O(5) quantum rotors on the strained honeycomb lattice

Each site of the infinite strained honeycomb lattice (zigzag chains, joined by vertical bonds) has a unit vector n with 5 components, whose squared angular momentum L² has levels l(l + 3). A site has 2 zigzag bonds and 1 vertical bond.
H = ½ Σ L_i² − 16 Σ_zigzag n_i·n_j − 8 Σ_vertical n_i·n_j.
Bound the ground-state energy per site, e.

Bounds are rounded outwards (lower ones down, upper ones up). Gaps come from the printed bounds.

Write the coupling as −20n·γn, where the matrix γ has 0.4 on zigzag bonds and 0.2 on vertical bonds. Then −1 ≤ γ ≤ 1, and dropping L² gives e ≥ −20. Next give each bond the share |γ_ij| of its ends' kinetic energy. Its ground state is rotation invariant, and there it is |γ_ij| times the pendulum L² − 40 cos θ, with cos θ = n_i·n_j, which is tridiagonal on the zonal harmonics C_l, since cos θ C_l = ((l + 3)C_(l+1) + l C_(l−1))/(2l + 3). Its off-diagonal entries are negative, so putting any positive numbers in place of the C_l bounds it by the least ratio of a row's value to its C_l. Successive ratios C_l/C_(l−1) = 0.615, 0.488, 0.391, 0.318, 0.268, 0.293, 1, 1, … give at least −24.64. The shares add up to ½ per site, so e ≥ −12.320.

Completing a square gives L_i² ≥ div F_i − F_i² for any tangent field F_i. For a matrix B = b(γ), let F_i be the part of (Bn)_i tangent to the sphere, and s = n_i·(Bn)_i. Then L_i² ≥ 4(B_ii − s) + s² − (Bn)_i², and s² − 4s ≥ −4. What is left of H is a quadratic form in unit vectors, which its extreme eigenvalue bounds, so
e ≥ 2 tr b − 2 − ½ max(b² + 40γ),
with the trace taken per site and the maximum over −1 ≤ γ ≤ 1. Closed walks, with steps u = 0.4 and v = 0.2, give tr γ² = 2u² + v² = 0.36, tr γ⁴ = 6u⁴ + 8u²v² + v⁴ = 0.2064 and tr γ⁶ = 20u⁶ + 54u⁴v² + 18u²v⁴ + v⁶ = 0.141888, while tr γ = tr γ³ = tr γ⁵ = 0.
b = 5.06 − 3.95γ has tr b = 5.06 and b² + 40γ = 25.6036 + 0.026γ + 15.6025γ² ≤ 41.233, so e ≥ −12.497.
b = 6.22 − 3.89γ − 1.65γ² has tr b = 5.626 and b² + 40γ = 38.6884 − 8.3916γ − 5.3939γ² + 12.837γ³ + 2.7225γ⁴ ≤ 40.463, so e ≥ −10.980.
b = 6.34 − 3.15γ − 1.64γ² − 1.1γ³ has tr b = 5.7496 and b² + 40γ = 40.1956 + 0.058γ − 10.8727γ² − 3.616γ³ + 9.6196γ⁴ + 3.608γ⁵ + 1.21γ⁶ ≤ 40.203, so e ≥ −10.603.
The spherical model's b = √(40 − 40γ) has tr b ≥ 5.9419 by Gauss quadrature, so e ≥ −10.117, which is the spin-wave energy less 2.

From above, independent rotors with |ψ|² = exp(κ cos θ) have ⟨cos θ⟩ = m(κ) = I_(5/2)(κ)/I_(3/2)(κ) and energy ½κm − 20m². At κ = 11, m = 0.82727 and e ≤ −9.137. If |ψ|² is the distribution of the directions of correlated Gaussian vectors, the bound is only −8.386.

The table collects the lower bounds, by the degree of b. Gaps to −9.137 are relative to the best trial state's |e|, 9.137.
method | e ≥ | gap | seconds
single bonds | −12.320 | 35% | –
degree 1 | −12.497 | 37% | 0.006
degree 2 | −10.980 | 20% | 0.009
degree 3 | −10.603 | 16% | 0.009
degree 5 | −10.265 | 12% | 0.03
degree 8 | −10.167 | 11% | 0.09
square root | −10.117 | 11% | 0.08
So −10.117 ≤ e ≤ −9.137. Second-order perturbation theory gives −(256 + 1/2 × 64)/20 ≈ −14.400, below the proved floor. Spin waves give −20 + 2 × 5.942 ≈ −8.12, above a trial state.

With N components, the coupling scaled as N(N − 1), and the better lower bound's gap relative to the size of the upper bound:
N | factor | e ≥ (bonds) | e ≥ (square root) | e ≤ | state | gap
2 | 0.1 | −1.328 | −1.186 | −1.059 | product | 12%
3 | 0.3 | −3.82 | −3.25 | −2.92 | product | 11%
9 | 3.6 | −43.45 | −34.91 | −31.58 | product | 11%
16 | 12 | −143.48 | −113.75 | −107.63 | Gaussian | 5.7%
32 | 49.6 | −589.00 | −463.50 | −450.96 | Gaussian | 2.8%